Ising model on the triangular lattice, with J₁, J₃, J₅ and h

The infinite triangular lattice consists of the integer points (x, y), with metric R² = x² + xy + y². Each site has a spin σ = ±1, and H = Σ J σᵢσⱼ − Σ h σᵢ, counting each pair once, with couplings labelled by symmetry class.

class | R² | example | pairs per site
1 | 1 | (0,0) to (1,0) | 3
3 | 4 | (0,0) to (2,0) | 3
5 | 9 | (0,0) to (3,0) | 3

Bound the ground-state energy per site, E₀, for (J₁, J₃, J₅, h) = (12, −1, 1, 22), (3, 1, 1, 22), (4, 1, 1, 9) and (3, 2, 3, 37).

With spatial averages M = ⟨σ⟩ and C = ⟨σᵢσⱼ⟩, the energy per site is E = 3J₁C₁ + 3J₃C₃ + 3J₅C₅ − hM. An inequality that holds in every state of a small cluster can be averaged over all the cluster's symmetry images. That makes it a linear constraint on these moments in any configuration, periodic or not. Below, a, b, c, … are the values on a cluster's sites, in order, and brackets give the classes of their pairs. Each step adds a constraint that the last optimum violates, and minimizes E again. The steps were picked from a wider search, with the final certificate known.

For (12, −1, 1, 22), E = −22M + 36C₁ − 3C₃ + 3C₅. Term by term, E ≥ −64 at the moments (M, C₁, C₃, C₅) = (1, −1, 1, −1).
On the pair a (0,0), b (1,0) [in class 1], L₁ = ⟨(1−a)(1−b)⟩ = 1 − 2M + C₁ ≥ 0. It was −2 at the last optimum; now linear programming gives E ≥ −42 at (0, −1, 1, −1).
On the equilateral triangle a (0,0), b (1,0), c (0,1) [all pairs in class 1], ⟨(a+b+c)²⟩ = 3 + 6C₁ ≥ 1, as the sum is odd, so L₂ = 1 + 3C₁ ≥ 0. It was −2; now E ≥ −76/3 at (1/3, −1/3, 1, −1).
On (0,0), (3,0), (0,3) [all pairs in class 5], (a+b+c)² ≥ 1 gives L₃ = 1 + 3C₅ ≥ 0. It was −2; now E ≥ −70/3 at (1/3, −1/3, 1, −1/3).
On a (1,−1), b (0,0), c (1,0), d (2,0), e (0,1) [ab, ac, bc, be, cd, ce in class 1; ad, ae, de in a further class 2, with R² = 3; bd in 3], ⟨(2a+2b+2c−d+2e−2)²⟩ = 21 − 28M + 36C₁ − 4C₃ ≥ 1, so L₄ = 5 − 7M + 9C₁ − C₃ ≥ 0. It was −4/3; now E ≥ −58/3 at (1/3, −1/3, −1/3, −1/3).
On the straight row a (−1,0), b (0,0), c (1,0), d (2,0) [ab, bc, cd in 1; ac, bd in 3; ad in 5], ⟨(a+b+c+d−1)²⟩ = 5 − 8M + 6C₁ + 4C₃ + 2C₅ ≥ 1, so L₅ = 2 − 4M + 3C₁ + 2C₃ + C₅ ≥ 0. It was −4/3; now E ≥ −520/27 at (7/27, −1/3, 5/27, −1/3).
On the rhombus a (0,0), b (1,0), c (0,1), d (1,1) [ab, ac, bc, bd, cd in 1; ad in 2], ⟨(a+b+c+d−1)²⟩ = 5 − 8M + 10C₁ + 2C₂ ≥ 1, so 2 − 4M + 5C₁ + C₂ ≥ 0. On the centred triangle a (0,0), b (3,0), c (1,1), d (0,3) [ac, bc, cd in 2; ab, ad, bd in 5], ⟨(a+b−c+d−1)²⟩ = 5 − 4M + 6C₅ − 6C₂ ≥ 1, so 2 − 2M + 3C₅ − 3C₂ ≥ 0. Adding these two with weights 3 and 1 cancels C₂ and leaves L₆ = 8 − 14M + 15C₁ + 3C₅ ≥ 0. It was −44/27; now E ≥ −134/7 at (1/7, −1/3, 1, −1/3).
On a (0,−1), b (−1,0), c (1,0), d (2,0), e (0,1), f (1,1), g (0,2), add these lines, whose means follow the arrows:
  −4(d + g) − 8(c + e + f) → −32M
  11ce + 9(cf + ef) + 4(df + fg) + 3(ab + cd + eg) → 46C₁
  −3(ae + bc) → −6C₃
  ag + bd → 2C₅
  3(cg + de) − 3(ac + be) → 0, in class 2
  ad + bg − (af + bf) → 0, in a further class 4, with R² = 7
Over 2⁷ states the least sum is −22, so L₇ = 11 − 16M + 23C₁ − 3C₃ + C₅ ≥ 0. It was −16/7; now E ≥ −118/7 at (1/7, −1/3, 5/21, −1/3).
The certificate is E + 118/7 = (46/21)L₂ + (5/21)L₃ + (3/7)L₆ + L₇, in which no term is negative. From above, a search of periodic cells suggests σ = −1 only where x − y ≡ 0, 2, 4 mod 7 (7-site cell). Per cell 14 of 21, 8 of 21 and 14 of 21 pairs are antiparallel, which matches the optimum, so E₀ = −118/7.
Relative to the ordering energy (a uniformly random configuration’s energy minus this one’s), 118/7, the gap went 280%, 149%, 50%, 38%, 15%, 14%, 14%, 0, and dropping one constraint reopens it to 23% (L₂), 2.8% (L₃), 1.4% (L₆) or 14% (L₇). The simpler choice of σ = −1 only where x − y ≡ 0, 2 mod 5 (5-site cell) has moments (1/5, −1/3, −1/15, −1/15), so the certificate's nonzero terms are L₃ = 4/5 and L₇ = 4/15, and it lies (5/21)·(4/5) + 4/15 = 16/35 above the lower bound.

For (3, 1, 1, 22), E = −22M + 9C₁ + 3C₃ + 3C₅. With L₁ to L₇, E ≥ −15 at (1, 1, −1/3, −1/3).
On (0,0), (3,0) [in class 5], L₈ = ⟨(1−a)(1−b)⟩ = 1 − 2M + C₅ ≥ 0. It was −4/3; now E ≥ −13 at (1, 1, −1, 1).
On (0,0), (2,0), (0,2) [all pairs in class 3], (a+b+c)² ≥ 1 gives L₉ = 1 + 3C₃ ≥ 0. It was −2; now E ≥ −35/3 at (2/3, 1/3, −1/3, 1/3).
On (0,0), (2,0) [in class 3], L₁₀ = ⟨(1−a)(1−b)⟩ = 1 − 2M + C₃ ≥ 0. It was −2/3; now E ≥ −11 at (1/2, 0, 0, 0).
On a (0,0), b (1,0), c (2,0), d (3,0), e (0,1), f (1,1), g (0,2), k (0,3), add:
  −(d + k) − 2f − 3(b + c + e + g) − 4a → −20M
  ab + ae + bc + be + bf + cf + ef + eg + fg → 9C₁
  ac + ag + cg → 3C₃
  ad + ak + dk → 3C₅
  bg + ce − (df + fk) → 0, in class 2
Over 2⁸ states the least sum is −9, so L₁₁ = 9 − 20M + 9C₁ + 3C₃ + 3C₅ ≥ 0. It was −1; now E ≥ −51/5 at (3/5, 1/5, 1/5, 1/5).
The certificate is E + 51/5 = (9/5)L₁ + (3/5)L₈ + (3/5)L₁₀ + (4/5)L₁₁. Take σ = −1 only where x − y ≡ 0 mod 5 (5-site cell). Per cell 6 of 15, 6 of 15 and 6 of 15 pairs are antiparallel, which matches the optimum, so E₀ = −51/5.
Relative to the ordering energy, 51/5, the gap went 47%, 27%, 14%, 7.8%, 0, and dropping one constraint reopens it to 7.8% (L₁), 7.8% (L₈), 7.8% (L₁₀) or 7.8% (L₁₁). As C₅ = 1/5 − (9/5)L₁ + (2/5)L₈ − (3/5)L₁₀ + (1/5)L₁₁, any configuration within ε of E₀ has 1/5 − ε ≤ C₅ ≤ 1/5 + (2/3)ε.

For (4, 1, 1, 9), E = −9M + 12C₁ + 3C₃ + 3C₅. With L₁ to L₁₁, E ≥ −45/7 at (1/7, −1/3, −1/21, −1/3).
On the sites of L₁₁, add:
  −(b + c + d + e + g + k) − 2a → −8M
  ab + ae + bc + be + bf + cf + ef + eg + fg → 9C₁
  ac + ag + cg → 3C₃
  ad + ak + dk → 3C₅
  bg + ce − (df + fk) → 0, in class 2
Over 2⁸ states the least sum is −5, so L₁₂ = 5 − 8M + 9C₁ + 3C₃ + 3C₅ ≥ 0. It was −2/7; now E ≥ −31/5 at (1/5, −1/3, −1/15, −1/15).
The certificate is E + 31/5 = (4/5)L₂ + (3/10)L₅ + (1/10)L₆ + (4/5)L₁₂. Take σ = −1 only where x − y ≡ 0, 2 mod 5 (5-site cell). Per cell 10 of 15, 8 of 15 and 8 of 15 pairs are antiparallel, which matches the optimum, so E₀ = −31/5.
Relative to the ordering energy, 31/5, the gap went 3.7%, 0, and dropping one constraint reopens it to 18% (L₂), 1.6% (L₅), 0.23% (L₆) or 3.7% (L₁₂). For general couplings the multipliers are (5J₁ + 4J₃ − 11J₅ − h)/5 on L₂, (18J₃ − 42J₅ + 3h)/10 on L₅, (h − 4J₃ − 4J₅)/10 on L₆ and (14J₅ − J₃ − h)/5 on L₁₂. Varying h alone, the proof holds for 8 ≤ h ≤ 13. Below 8 the structure is beaten by σ = −1 only where x − y ≡ 0, 1 mod 4 (4-site cell), with moments (0, −1/3, −1/3, −1/3). Above 13 it is beaten by σ = −1 only at (0,0), (3,0), (1,1), (0,2), (2,2), (2,3), with periods (4,0), (0,4) (16-site 4×4 cell), with moments (1/4, −1/4, 0, −1/4).

For (3, 2, 3, 37), E = −37M + 9C₁ + 6C₃ + 9C₅. With L₁ to L₁₂, E ≥ −123/7 at (3/7, 1/21, −1/7, −1/7).
On a (0,−1), b (1,−1), c (2,−1), d (−1,0), e (0,0), f (1,0), g (2,0), k (−1,1), l (0,1), m (1,1), o (−1,2), p (0,2), add:
  −3(a + c + d + g + o + p) − 6(e + f + l) → −36M
  2(ef + el + fl) + ad + ae + cf + cg + de + fg + lo + lp + op − (ab + bc + dk + gm + ko + mp) → 9C₁
  2(bk + bm + km) + ac + al + cl + df + do + eg + ep + fo + gp → 15C₃
  ap + co + dg → 3C₅
  af + ce + dl + eo + fp + gl − (ak + bd + bg + cm + kp + mo) → 0, in class 2
  ag + ao + cd + cp + dp + go − (am + bo + bp + ck + dm + gk) → 0, in class 4
Over 2¹² states the least sum is −17, so L₁₃ = 17 − 36M + 9C₁ + 15C₃ + 3C₅ ≥ 0. It was −4/7; now E ≥ −35/2 at (1/2, 1/9, 0, 0).
The certificate is E + 35/2 = 6L₈ + (3/2)L₁₀ + (7/8)L₁₁ + (1/8)L₁₃. Take σ = −1 only where 6x − y ≡ 0, 1, 5, 9, 16, 20 mod 24 (24-site cell). Per cell 32 of 72, 36 of 72 and 36 of 72 pairs are antiparallel, which matches the optimum, so E₀ = −35/2.
Relative to the ordering energy, 35/2, the gap went 0.41%, 0, and dropping one constraint reopens it to 43% (L₈), 0.71% (L₁₀), 3.9% (L₁₁) or 0.41% (L₁₃). For general couplings the multipliers are 3J₅ − J₁ on L₈, (3h − 10J₁ − 12J₃ − 18J₅)/2 on L₁₀, (h − 6J₃ − 6J₅)/8 on L₁₁ and (8J₁ + 18J₃ + 18J₅ − 3h)/24 on L₁₃. Varying h alone, the proof holds for 36 ≤ h ≤ 38. Above 38 the structure is beaten by σ = −1 only where x − y ≡ 0 mod 5 (5-site cell), with moments (3/5, 1/5, 1/5, 1/5).

The searches whose results were kept took 1 s.